The fourth P° level of four bosons on a centre of charge 18, by projecting the repulsion

Four identical spinless bosons of unit mass and charge −1 move around a fixed charge Z = 18. In the continuum and in atomic units, H = Σᵢ(pᵢ²/2 − 18/rᵢ) + Σᵢ<ⱼ 1/rᵢⱼ. The sector P° has L = 1 and odd parity, with multiplets at E₁ ≤ E₂ ≤ …. Enclose E₄.

Bounds and ranges are rounded outwards (lower ends down, upper ends up), with the blocks' levels rounded down. The shares kept and each step's gap come from the printed numbers.

Without repulsion the orbitals lie at −162/n², and P° begins with 1s³2p at −526.5; 1s³3p at −504; 1s³4p at −496.125; 1s³5p at −492.48; 1s³6p at −490.5. So E₄ ≥ −492.48. As Z → ∞ the fourth level becomes 1s³5p. The hydrogenic Slater integrals of 1s³5p, in units of Z, are F⁰ = 5/8 for 1s²; F⁰ = 0.03949, G¹ = 0.002787 for 1s5p.

For a projector P on pair functions, Cauchy–Schwarz gives 1/r₁₂ ≥ P(P r₁₂ P)⁻¹P (Bazley). With a single function this replaces ⟨1/r₁₂⟩ by 1/⟨r₁₂⟩. At Z = 18 the six pairs of 1s³5p P° are:
pair | number | ⟨1/r₁₂⟩ | ⟨r₁₂⟩ | share kept
1s² S | 3 | F⁰ = 11.25 | 0.1215 | 73%
1s5p P° | 3 | F⁰ + G¹/3 = 0.7275 | 2.030 | 68%
Summed over pairs, that keeps 26.2 of a repulsion of 35.9.

Let P cover all pairs from 1s, 2p–5p, so that a boson outside this set feels no repulsion. Lower all omitted orbitals of each l to the first of them, written for instance ≥6p (Fox). This comparison Hamiltonian splits into blocks. The inner block, with all four in the set, has 44 states, starting at −490.524, −474.249, −468.534 and −465.883. The others have infinitely degenerate levels. Here are the lowest few, one for each symmetry of the core, which is named by its largest component:
1s³ S + ≥6p: −461.148 − 162/36 ≥ −465.648
1s²2p P° + ≥2s: −348.737 − 162/4 ≥ −389.237
No such block undercuts −465.883, so E₄ ≥ −465.883.

Next we add hydrogenic shells or compact orbitals r^(l+j) exp(−36r), j = 0, 1, …, whose one-boson levels are also replaced by lower bounds. Compact (1,1) means one s and one p in all. At each step E₄ lies above the lesser of the two block columns, and below full CI in the same orbitals, all verified in interval arithmetic. Gaps are relative to 35.026, the best CI energy's rise above −492.48, and times leave out the integrals and the other moves.
step | added | states | inner block's fourth level | lowest other block | CI | gap | seconds | other moves tried, and their gaps
1 | 1s, 2p–5p | 44 | −465.883 | S + ≥6p at −465.648 | −455.290 | 30% | 0.2 | –
2 | compact (1,1) | 170 | −460.316 | S + ≥6p at −460.083 | −455.653 | 13% | 0.08 | 6p: 27%
3 | compact (2,2,1) | 774 | −458.949 | S + ≥6p at −458.730 | −456.119 | 8.1% | 0.3 | 6p: 9.7%
4 | 6p | 1148 | −458.908 | S + ≥7p at −457.537 | −457.246 | 4.7% | 0.3 | compact (3,3,2,1): 6.2%; 3d: 8.1%
5 | compact (3,3,2,1) | 3726 | −458.485 | S + ≥7p at −457.141 | −457.373 | 3.2% | 1.1 | 7p: 4.6%; 3d: 4.7%
6 | compact (5,4,3,2) | 10623 | −458.282 | S + ≥7p at −456.962 | −457.420 | 2.5% | 2.1 | 7p: 3.0%; 3d: 3.2%
7 | compact (7,6,5,4,3) | 64783 | −458.055 | S + ≥7p at −456.777 | −457.454 | 1.7% | 48 | 7p: 2.3%; 3d: 2.5%
Thus −458.055 ≤ E₄ ≤ −457.454, from step 7.

These diagnostics are uncertified, and use unrounded values. The last CI state's repulsion of 33.9 comes mainly from the pair symmetries below. The fourth column is the share that the projection misses in each step's own CI state. The last is how far the fourth inner level, whichever state that then is, falls if this symmetry's repulsion is dropped.
symmetry | pairs | repulsion | missed at steps 1–7 | fall
S | 3.00 | 32.1 | 26%, 6.6%, 3.3%, 3.3%, 2.4%, 1.9%, 1.3% | 32.5
P° | 3.00 | 1.79 | 41%, 27%, 16%, 4.0%, 2.1%, 1.4%, 0.73% | 1.90
In all 0.43 is missed, 97% of it in S pairs, against a last gap of 0.601. Traces aside, the CI state (in brackets, the inner block's) has 3.000 (3.000) s and 1.000 (1.000) p bosons, and in unscreened orbitals it includes 56% (73%) 1s³5p, 35% (16%) 1s³6p, 6.6% (5.8%) 1s³4p and 1.3% (0.97%) 1s³3p.

The P° continuum starts at the lowest S level of three bosons, which a separate calculation puts in [−453.06, −453.05]. So E₄ is bound by 4.39 to 5.01. Step 7's other eigenvalues put E₁ in [−481.348, −480.824], E₂ in [−465.970, −465.427] and E₃ in [−460.558, −459.990]. With the inner block's next level in place of its fourth, the lower bound on E₅ first clears −457.454 at step 5, with −457.141, and reaches −456.777 at step 7, which proves E₅ − E₄ ≥ 0.677.

Beyond first order, Δ = E₄ + (38/25)Z² − 1.99626Z lies in [−1.508, −0.906]. Projection and CI at other charges give:
Z = 6 (1s, 2p–9p + 25 compact): E₄ in [−43.839, −43.727], Δ in [−1.097, −0.984]
Z = 10 (1s, 2p–7p + 25 compact): E₄ in [−133.247, −133.019], Δ in [−1.210, −0.981]